Glauber dynamics of the Ising antiferromagnet in a field on the pyrochlore lattice

Every site of the pyrochlore lattice (each site has 6 neighbours) has a spin + or −. A configuration's weight has a factor 3/4 per bond with equal spins and 2 per +. At rate 1 each site is redrawn given the rest. Bound the generator's least nonzero decay rate Δ, for all large periodic systems whose sides are multiples of 6 cells.

All bounds and ranges are rounded outwards (lower limits down, upper ones up). The percentage width comes from the printed bounds.

Dobrushin's bound. A one-site difference between two coupled copies heals at rate 1. It spreads to a neighbour no faster than its influence, the total variation by which it changes that neighbour's law. So Δ ≥ 1 − Σ influence. Throughout, outside neighbours are treated as independent, even if shared or adjacent, which only adds cases. A site's law, as one neighbour (the partner) changes, with one row for each value of its odds:
other neighbours | odds +:− without the partner | P(+) if the partner is +, − | influence (decimals rounded up)
+++++ | 243:512 | 729/2777, 81/209 | 0.1251
++++− | 27:32 | 81/209, 9/17 | 504/3553
+++−− | 3:2 | 9/17, 2/3 | 7/51
++−−− | 8:3 | 2/3, 32/41 | 14/123
+−−−− | 128:27 | 32/41, 512/593 | 0.0830
−−−−− | 2048:243 | 512/593, 8192/8921 | 0.0549
With the largest influences rounded up, 1 − (6·0.1419) gives Δ ≥ 0.1486.

Pairs. Minus the generator is a sum H of projectors hₓ = 1 − (conditional average over site x), which commute unless adjacent, so H² ≥ H + Σ{h,h′} over bonds. Also {h,h′} ≥ −c(h + h′), with c the two sites' maximal correlation given the rest. The largest distinct values:
their odds without each other | joint weights | c²
27:32, 27:32 | [[729,1152], [1152,1024]] | 580608²/(1881·2176·1881·2176) = 0.02012
So the largest c equals the largest influence, and this gains nothing on Dobrushin.

The coefficient of h may depend on the other sites, which h leaves alone. An exact check shows {h,h′} + ah + a′h′ ≥ 0 with these a, listed by the site's odds without its partner, for partner +, −:
243:512 → 0.131, 0.123; 2048:243 → 0.048, 0.131; 27:32 → 0.133, 0.15; 128:27 → 0.072, 0.148; 3:2 → 0.122, 0.163; 8:3 → 0.099, 0.161
Over its bonds, a site's a add up to 6·0.131 = 0.786 amid ++++++; 0.123 + 5·0.133 = 0.788 amid +++++−; 2·0.15 + 4·0.122 = 0.788 amid ++++−−; 3·0.163 + 3·0.099 = 0.786 amid +++−−−; 2·0.072 + 4·0.161 = 0.788 amid ++−−−−; 0.048 + 5·0.148 = 0.788 amid +−−−−−; 6·0.131 = 0.786 amid −−−−−−. The largest possible sum is 0.788, so Δ ≥ 0.212.

Clusters. A semidefinite program shares the products in H² among the bonds and the connected sets of k sites, so that each set's Σb{h,h′} + Σah is ≥ 0 for every boundary. Then Δ ≥ 1 − Σa, summed over the sets that contain a site.
k | shapes | boundary cases | Δ ≥ (each a constant) | Δ ≥ (each a depends on the neighbours) | unknowns in the latter | seconds
2 | 1 | 21 | 0.1488 | 0.215 | 12 | 0.03
3 | 2 | 161 | 0.576 | 0.593 | 57 | 0.4
4 | 3 | 881 | 0.720 | 0.728 | 125 | 11
Without the positive products of non-neighbours, k = 4 gives 0.728.

Upper bound. Δ ≤ ⟨H²⟩/⟨H⟩ for any test function. Take Σεₓuₓ, with u = 1, −1 on +, − and ε having phases in multiples of π/3 whose differences have mean cosine −1/3 (averaging over the pattern's symmetric images gives every such bond that mean). With dₓ = hₓuₓ, the ratio is 1 + 2Σ_bonds Re(ε*ε′)⟨dd′⟩/Σ_sites |ε|²⟨d²⟩. Each average lies between its extremes over all boundary conditions of a surrounding patch:
patch | ⟨d²⟩ | ⟨dd′⟩ | Δ ≤
10 sites (0.02 s) | 0.801 to 0.93 | 0.094 to 0.125 | 0.798
14 sites (0.04 s) | 0.814 to 0.927 | 0.097 to 0.125 | 0.791
20 sites (0.5 s) | 0.836 to 0.921 | 0.101 to 0.123 | 0.781
Per cell, the last is 1 + (−8·0.101)/(4·0.921). So 0.728 ≤ Δ ≤ 0.781, a width of 6.8% of the upper bound.